Is there a complete gap above band 4 of a simple cubic lattice with space group P2₁3?

An atom in the infinite continuum has H = −∇² + V with

V = [sin(x + y) + sin(x − y) + cyclic] + 0.8 [cos(2x + y) − cos(2x − y) + cyclic].

Lengths are in units of a/2π and energies of (2πħ/a)²/2m, for a cube of side a. Reciprocal vectors G = (h, j, l) have integer entries, and |G|² = h² + j² + l². Bound Δ = min E₅(k) − max E₄(k), over the whole Brillouin zone of the primitive cell. “+ cyclic” adds the two images, under x → y → z → x, of all the terms before it in its sum.

Bounds are rounded outwards (lower ones down, upper ones up), and squared distances are rounded up. Percentages and bounds on Δ come from the printed numbers, unless marked “before rounding” or “by slope”.

Term by term V ≥ −(1×6 + 0.8×6) = −10.8, and subdividing the cell proves V ≥ v = −6.59. Treated as separate oscillators (uncertified), the wells give Δ ≈ 3.6.

well at (in units of π) | per primitive cell | V | curvatures κ | quanta √(2κ) | lowest level
(0.28, 0.72, 1.28) | 4 | −6.58 | 6.63, 6.63, 10.9 | 3.64, 3.64, 4.67 | −0.61
(0.36, 0.36, 0.36) | 4 | −1.04 | 4.00, 4.00, 4.24 | 2.83, 2.83, 2.91 | 3.25

Symmetry and time reversal leave 1/24 of the zone, a polyhedron with corners Γ = (0, 0, 0), X = (1/2, 0, 0), M = (1/2, 1/2, 0), M′ = (1/2, 0, 1/2) and R = (1/2, 1/2, 1/2), where |k|² ≤ 3/4. Plane waves up to a cutoff give upper bounds. On the rest H(k) ≥ d(G) = (|G| − |k|max)² − 6.59. If every d exceeds 0.4, subtracting Σ V|G⟩⟨G|V/(d − 0.4) over them (Schur) gives a lower matrix, whose levels below 0.4 are lower bounds at every k. Where a coarse search puts the edges, the two matrices give:

G² up to | waves | least d | E₄ at (1/4, 1/4, 0) | E₅ at (1/4, 1/4, 1/4)
3 | 27 | (√4 − 0.866)² − 6.59 ≈ −5.3 | ≤ −0.59, no lower bound | ≤ 0.63, no lower bound
6 | 81 | (√8 − 0.866)² − 6.59 ≈ −2.7 | ≤ −1.18, no lower bound | ≤ 0.34, no lower bound
10 | 147 | (√11 − 0.866)² − 6.59 ≈ −0.6 | ≤ −1.37, no lower bound | ≤ 0.22, no lower bound
16 | 257 | (√17 − 0.866)² − 6.59 ≈ 4.0 | [−1.492, −1.441] | [0.148, 0.171]
22 | 461 | (√24 − 0.866)² − 6.59 ≈ 9.7 | [−1.4549, −1.4521] | [0.1635, 0.1653]

With 461 waves, the symmetry points and corners show that Δ ≤ 0.19 + 1.46 = 1.65:

k | levels for V = 0 | lower bands, roughly | E₄ | E₅
Γ | 0, 1 (×6) | −1.7, −1.5, −1.5 | [−1.50, −1.49] | [0.30, 0.31]
X | 1/4 (×2), 5/4 (×8) | −1.7, −1.7, −1.5 | [−1.46, −1.45] | [0.19, 0.20]
M | 1/2 (×4), 3/2 (×8) | −1.6, −1.6, −1.5 | [−1.50, −1.49] | [0.18, 0.19]
R | 3/4 (×8) | −1.6, −1.6, −1.6 | [−1.57, −1.55] | [0.26, 0.27]

In between, use that H(k) − |k|² is affine in k. Cut the domain into eight cells and freeze the four lowest states of each centre. Their top Ritz value is at least E₄ and convex in k, so the corners prove E₄ ≤ −1.34:

corners (worst 6 cells) | top Ritz value there
(1/4, 0, 1/4), X, M′, (1/4, 1/4, 1/4) | −1.42, −1.34, −1.39, −1.40
(1/4, 1/4, 0), X, M, (1/4, 1/4, 1/4) | −1.42, −1.34, −1.39, −1.40
(1/4, 1/4, 1/4), X, M, (1/2, 1/4, 1/4) | −1.40, −1.34, −1.39, −1.46
(1/4, 1/4, 1/4), X, M′, (1/2, 1/4, 1/4) | −1.40, −1.34, −1.39, −1.46
Γ, X, (1/4, 0, 1/4), (1/4, 1/4, 1/4) | −1.37, −1.34, −1.42, −1.39
Γ, X, (1/4, 1/4, 0), (1/4, 1/4, 1/4) | −1.37, −1.34, −1.42, −1.39

For E₅, cut the domain afresh, and in each cell add to the lower matrix a large multiple of the projector on the centre's four lowest states. That has rank four, so the least eigenvalue μ is still at most E₅. For any point c, μ − |k − c|² is concave in k, so its least value at the corners bounds the whole cell. With rounded entries this gives E₅ ≥ 0.05:

corners (worst 6 cells) | μ there | c | squared distance to c | least difference
(1/4, 0, 1/4), X, M′, (1/4, 1/4, 1/4) | 0.16, 0.12, 0.12, 0.14 | (0.46, 0.04, 0.25) | 0.05, 0.07, 0.07, 0.09 | 0.05
(1/4, 1/4, 0), X, M, (1/4, 1/4, 1/4) | 0.16, 0.12, 0.13, 0.13 | (0.44, 0.24, 0.06) | 0.04, 0.07, 0.08, 0.08 | 0.05
(1/4, 1/4, 1/4), X, M, (1/2, 1/4, 1/4) | 0.14, 0.13, 0.13, 0.17 | (0.45, 0.25, 0.05) | 0.08, 0.07, 0.07, 0.05 | 0.06
(1/4, 1/4, 1/4), X, M′, (1/2, 1/4, 1/4) | 0.14, 0.13, 0.13, 0.17 | (0.45, 0.05, 0.25) | 0.08, 0.07, 0.07, 0.05 | 0.06
(1/4, 1/4, 1/4), (1/2, 1/4, 1/4), M, R | 0.13, 0.17, 0.13, 0.18 | (0.41, 0.41, 0.2) | 0.06, 0.04, 0.06, 0.11 | 0.07
(1/4, 1/4, 1/4), (1/2, 1/4, 1/4), M′, R | 0.13, 0.17, 0.13, 0.18 | (0.41, 0.2, 0.41) | 0.06, 0.04, 0.06, 0.11 | 0.07

Conversely, E₄ ≥ −1.454 at (1/4, 1/8, 1/8), found by the bisection below, and E₅ ≤ 0.1653 at (1/4, 1/4, 1/4), so Δ ≤ 1.6193. The slack is the distance to that, as a share of its size. Now bisect the worst cell repeatedly, each half keeping its parent's bound if that is better. Here the corner values and distances aren't rounded. For comparison, the last column uses only that √(E + 6.59) has slope at most 1 in k, with at least as many cells.

cells | max E₄ ≤ | min E₅ ≥ | Δ ≥ | slack | time | Δ ≥, by slope
2 + 2 | −1.17 | −0.10 | 1.07 | 34% | 1.2 s | −2.92
8 + 8 | −1.34 | 0.05 | 1.39 | 14% | 6.2 s | −1.17
40 + 40 | −1.409 | 0.123 | 1.532 | 5.4% | 46 s | −0.17
200 + 200 | −1.440 | 0.158 | 1.598 | 1.3% | 230 s | 0.51
800 + 200 | −1.448 | 0.158 | 1.606 | 0.82% | 310 s | 0.95

So 1.606 ≤ Δ ≤ 1.6193, and the gap is complete. Before rounding, the cutoff's uncertainty in the two levels behind the upper bound makes up 37% of this interval. The cells that could still hold the edges are too spread out to locate them. The symmetry points and corners alone overestimate Δ by at least 0.18 + 1.45 − 1.62 = 0.01. The oscillator estimate is about 2.2 times the gap.

The same proof at other depths gives:

V scaled by | max E₄ | min E₅ | Δ
0.25 | [0.88, 0.89] | [0.80, 0.81] | [−0.09, −0.07]
0.5 | [0.23, 0.25] | [0.74, 0.76] | [0.49, 0.53]
0.75 | [−0.57, −0.54] | [0.52, 0.53] | [1.06, 1.10]
1 | [−1.454, −1.448] | [0.158, 0.1653] | [1.606, 1.6193]

The gap opens between 0.25 and 0.5 times this depth.